The mean square radius and kinetic energy of a donor at the centre of a harmonic dot, for l = 0

One particle moves in the 3D continuum with H = −½∇² + V, where V = −1/r + r²/200. Its lowest state with angular momentum l = 0 is ψ, with energy E₀. Enclose the mean square radius ⟨r²⟩ and the kinetic energy ⟨T⟩, using trial functions that are exp(−κr) times a polynomial of n terms. Bounds are rounded outwards. Widths are taken from the printed bounds; other table entries, intermediate steps and diagnostics use unrounded values.

The bound τ is rounded up, except where it multiplies another number. The table's energies E and the margin after “within” are rounded up too.

As r² is convex in 1/r, it lies above its tangent at r = 3, 27 − 54/r. So V ≥ 27/200 − 127/(100r), and the second l = 0 level is at least β = 27/200 − (127/100)²/8 = −5329/80000 ≈ −0.06662.

Take the radial trial function φ = (1 + r/5)g, with g = exp(−6r/5). Averages over the density g²r² are [rᵏ] = (k + 2)!/(2×(12/5)ᵏ). Hφ = hg, with h = −11/25 − 18r/125 + r²/200 + r³/1000. The squared norm is 1 + 1/2 + 1/12 = 19/12, while [(1 + r/5)h] = −11/25 − 29/100 − 119/2400 + 5/576 + 5/2304 = −44279/57600 ≈ −0.768733 and [h²] = 121/625 + 99/625 + 1021/30000 − 29/2880 − 263/92160 + 35/110592 + 35/331776 ≈ 0.373532. So E ≈ −0.48552, which before rounding leaves the variance σ² ≈ 0.00018987. By Temple and Eckart, φ's angle to ψ has tan θ ≤ τ = σ/(β − E) = 0.013779/0.41890 ≈ 0.0329.

A small angle alone does not bound an unbounded A. But expanding ⟨ψ|A|φ⟩ about either state shows that their means differ by at most τ(Δ + Δ_ψ), where Δ and Δ_ψ are the standard deviations of A in φ and ψ. For A = r², φ has ⟨A⟩ = 1225/456 ≈ 2.686 and ⟨A²⟩ = 71875/4104, so Δ = 3.209. The gap limits ψ's spread: Aψ's excited part has the energy ½⟨A′²⟩, so Δ_ψ² ≤ ⟨A′²⟩/(2(β − E)) = 4.774⟨r²⟩. The unknown X = ⟨r²⟩ then obeys X ≤ 2.792 + 0.07187√X, so X ≤ 2.915. From below, A ≥ 0 is enough (Weinhold): ⟨A⟩ ≥ ⟨ψ|A|φ⟩²/2.686 ≥ (2.686 − 0.03289×3.209)²/(2.686(1 + τ²)) ≈ 2.476.

Take A = T. For l = 0, the kinetic energy T obeys T/2 − 1/r ≥ −1, so T ≤ 2(H + 1). The error δ = φ − ψ cos θ has ‖δ‖² ≤ τ²/(1 + τ²) = 0.001082 and, by Temple, ⟨δ|H − E₀|δ⟩ = E − E₀ ≤ σ²/(β − E) = 0.0004533. So ⟨δ|T|δ⟩ ≤ 2(0.000453 + 0.00108×0.5145) ≈ 0.00202. In φ, ⟨A⟩ = 258/475 ≈ 0.5432, and since √⟨A⟩ is a norm, cos θ √⟨A⟩ in ψ is within 0.0450 of 0.7370. That gives [0.478, 0.613].

Each row takes the round κ with the least τ, in a range set by a numerical estimate of ⟨r⟩, with round coefficients up to n = 2 and Ritz vectors beyond, all evaluated in exact rationals. The times leave out the search:
n | κ | ms | E | σ | τ | ⟨r²⟩ in φ | in ψ | ⟨T⟩ in φ | in ψ
1 | 1 | 0.2 | −0.485000 | 0.0184 | 0.0440 | 3.000 | [2.68, 3.34] | 0.5000 | [0.418, 0.590]
2 | 6/5 | 0.5 | −0.485515 | 0.0138 | 0.0329 | 2.686 | [2.47, 2.92] | 0.5432 | [0.478, 0.613]
3 | 4/3 | 1 | −0.485672 | 0.00257 | 0.00615 | 2.756 | [2.715, 2.799] | 0.5268 | [0.514, 0.540]
4 | 3/2 | 2 | −0.485678 | 0.00137 | 0.00327 | 2.749 | [2.727, 2.772] | 0.5269 | [0.520, 0.534]
6 | 7/5 | 2 | −0.485678 | 0.000109 | 0.000260 | 2.7479 | [2.7462, 2.7497] | 0.5269 | [0.5263, 0.5275]
8 | 5/3 | 4 | −0.485678 | 1.24×10⁻⁵ | 2.96×10⁻⁵ | 2.74791 | [2.74771, 2.74811] | 0.52690 | [0.52683, 0.52696]

The last intervals are 0.015% and 0.025% of their middles wide. Finite differences (uncertified) give ⟨r²⟩ = 2.748 and ⟨T⟩ = 0.5269, and the rest of the spectrum from 0.00334, so β keeps 86% of the gap. The worked φ's true tan θ is 0.013, against 0.033. For ⟨r²⟩, the true Δ_ψ is 3.22, against the last row's bound of 3.63.